A two-dimensional exciton with Rashba coupling in both bands

In effective atomic units, H = ½p² + 1.5(σ_xp_y − σ_yp_x) + 0.2(τ_xp_y − τ_yp_x) − 1/r describes the relative motion at zero total momentum, with Pauli matrices σ and τ for the two carriers and no exchange. Enclose E, the lowest level with J_z = L_z + (σ_z + τ_z)/2 = 1, in the 2D continuum.

Bounds are rounded outwards (lower ones down, upper ones up), and each ε up to which W ≥ 0 is proved is rounded down. Gaps and percentages come from the printed numbers.

Without the attraction, H₀ has the lowest band ½p² − √((1.7p_y)² + (1.7p_x)²). Its minimum is at |p| = 1.7, where the energy is E₀ = −1.7²/2 = −1.445.

Absorbing the coupling into a matrix gauge field costs at most (2.89 + 2.89)/2, so the diamagnetic inequality gives E ≥ −2 − 2.89 = −4.89. Giving 0.27p² to the attraction puts its lowest level in this sector, n = 1/2, at −2/0.54. Then the band of H₀ − 0.27p² starts at −1.7²/0.92 = −289/92. Together, E ≥ −6.846. From above, the trial function e^(−λr) with n, m, spin = 1/2, 0, ↑↑ has ⟨H⟩ = 0.5λ² − 2λ, and λ = 2 gives E ≤ −2.

To prove E ≥ ε, show that H − ε has no negative eigenvalue. For a share t of the kinetic energy, write H − ε = [t(p² + λ²)/2 − 1/r] + W. The bracket is diagonal in the Sturmians, which are Coulomb functions with the common exponent λ and ⟨1/r⟩ = 1. Its entries are tλn − 1, with n = radial nodes + |m| + ½, so only the first few are negative. If W ≥ 0, then W ≥ WP(PWP)⁻¹PW for any projector P (Aronszajn), and with P on a few Sturmians that leaves a finite matrix. For one function φ, with w = ⟨s, Wφ⟩ on each Sturmian s, the determinant changes sign, so that one negative eigenvalue is lifted, if ⟨φ, Wφ⟩ + Σw²/(tλn − 1) < 0. Sturmians left out of a table have w = 0.

Take t = 0.43, λ = 3 and ε = −4.54. Then the band of H₀ − 0.215p² starts at −1.7²/1.14 = −289/114. That is at least ε + tλ²/2 = −2.605, so W ≥ 0. For the single Sturmian φ with n, m, spin = 1/2, 0, ↑↑,
  Wφ = [0.855/r + 0.04 + 1.5(σ_xp_y − σ_yp_x) + 0.2(τ_xp_y − τ_yp_x)]φ.
The table has each operator's element between s and φ at λ = 1. By scaling, w is their sum with the weights 0.04/3 ≈ 0.0133333, 1.5 and 0.2, plus 0.855 for s = φ.
s (n, m, spin) | overlap | σ_xp_y − σ_yp_x | τ_xp_y − τ_yp_x | w | tλn − 1 | w²/(tλn − 1)
1/2, 0, ↑↑ | 1/2 | 0 | 0 | 0.86167 | −0.355 | −2.0915
3/2, 0, ↑↑ | −1/2 | 0 | 0 | −0.0066667 | 0.935 | 4.75e-5
3/2, 1, ↑↓ | 0 | 0 | √2/2 | 0.14142 | 0.935 | 0.021390
3/2, 1, ↓↑ | 0 | √2/2 | 0 | 1.0607 | 0.935 | 1.2033
The last column and ⟨φ, Wφ⟩ = 0.86167 add up to −0.0051 < 0. That lifts the bracket's only negative entry, so E ≥ −4.54.

A mixture φ = Σ c·s does better, at t = 0.37, λ = 3 and ε = −4.07. Then the band of H₀ − 0.185p² starts at −1.7²/1.26 = −289/126. That covers ε + tλ²/2 = −2.405. With ⟨X⟩ for ⟨s, Xφ⟩ at λ = 3,
  w = ⟨s, Wφ⟩ = 1.89·n·c − 0.43⟨1⟩ + 1.5⟨σ_xp_y − σ_yp_x⟩ + 0.2⟨τ_xp_y − τ_yp_x⟩.
s (n, m, spin) | c | ⟨1⟩ | ⟨σ_xp_y − σ_yp_x⟩ | ⟨τ_xp_y − τ_yp_x⟩ | w | tλn − 1 | w²/(tλn − 1)
1/2, 0, ↑↑ | 10 | 1.667 | −2.121 | 0 | 5.552 | −0.445 | −69.27
3/2, 0, ↑↑ | 0 | −1.6667 | 0 | 0 | 0.7167 | 0.665 | 0.7724
3/2, 1, ↑↓ | 0 | 0 | 0 | 7.071 | 1.414 | 0.665 | 3.007
3/2, 1, ↓↑ | −3 | −1.500 | 7.071 | 0 | 2.747 | 0.665 | 11.35
5/2, 0, ↑↑ | 0 | 0 | 2.121 | 0 | 3.182 | 1.775 | 5.704
5/2, 1, ↓↑ | 0 | 0.8660 | 0 | 0 | −0.3724 | 1.775 | 0.078
5/2, 2, ↓↓ | 0 | 0 | 0 | −5.196 | −1.039 | 1.775 | 0.6082
Here Σ cw = 47.28 and the last column sums to −47.75. Their total is negative, so E ≥ −4.07.

Now P takes all Sturmians with n ≤ N. The upper bound is Rayleigh–Ritz's in the same shells, with its own λ, and both are checked in interval arithmetic.
N | functions | λ | t | lower | upper | gap/binding | seconds, given λ
1/2 | 1 | 3 | 0.43 | −4.54 | −2.0 | 1.0 | 0.007
3/2 | 4 | 2.8 | 0.4 | −4.013 | −3.74 | 0.11 | 0.007
5/2 | 8 | 2.8 | 0.395 | −3.940 | −3.904 | 0.014 | 0.009
9/2 | 16 | 2.8 | 0.393 | −3.92889 | −3.92828 | 2.5e-4 | 0.01
13/2 | 24 | 2.8 | 0.393 | −3.9287108 | −3.9287008 | 4.0e-6 | 0.01
19/2 | 36 | 2.8 | 0.39 | −3.928707947 | −3.928707924 | 9.3e-9 | 0.009
The binding energy obeys 2.483707924 ≤ E₀ − E ≤ 2.483707947, and relative gaps use its lower end. The earlier lower bounds fall short of the best upper one by 39% (diamagnetic inequality), 117% (shared kinetic energy), 25% (one-function projection) and 5.7% (mixture).

Perturbation theory from −2 adds −2.29 (|m| = 1) at second order. Its total, −4.290, is below the best lower bound by 15% of the binding energy.

At N = 9/2 and λ = 2.8, a small t leaves more Sturmians with tλn < 1, and a large t makes W ≥ 0 fail sooner:
t | 1/(tλ) | W ≥ 0 is proved up to ε = | lower
0.04 | 8.93 | −1.663 | none found
0.1 | 3.57 | −1.998 | −3.9362
0.2 | 1.79 | −2.591 | −3.9302
0.393 | 0.909 | −3.922 | −3.92889
0.69 | 0.518 | −7.367 | −7.37

The best Ritz function's moments (uncertified), with the first trial's in brackets, are ⟨1/r⟩ ≈ 4.34 (4.00), ⟨r⟩ ≈ 0.446 (0.500), ⟨σ_xp_y − σ_yp_x⟩ ≈ −2.22 (0), ⟨τ_xp_y − τ_yp_x⟩ ≈ −0.953 (0), ⟨σ_z⟩ ≈ 0.426 (1.00) and ⟨σ·τ⟩ ≈ 0.725 (1.00). The weights of abs(m) = 0, 1 and 2 are 0.6905, 0.2932 and 0.0163.

Other levels, bounded the same way:
sector | level | lower | upper | level − E ≥ | ≤
J_z = 0, even mirror parity | 1 | −4.2839 | −4.2838 | −0.3552 | −0.3550
J_z = 0, odd mirror parity | 1 | −3.4187 | −3.4185 | 0.5100 | 0.5103
J_z = 2 | 1 | −2.1498 | −2.1497 | 1.7789 | 1.7791

Varying a factor on the coupling:
factor | E₀ | binding at least | at most
0.3 | −0.1301 | 2.0699 | 2.0700
0.7 | −0.7081 | 2.2935 | 2.2937
1 | −1.445 | 2.4837 | 2.4838
1.4 | −2.832 | 2.7315 | 2.7316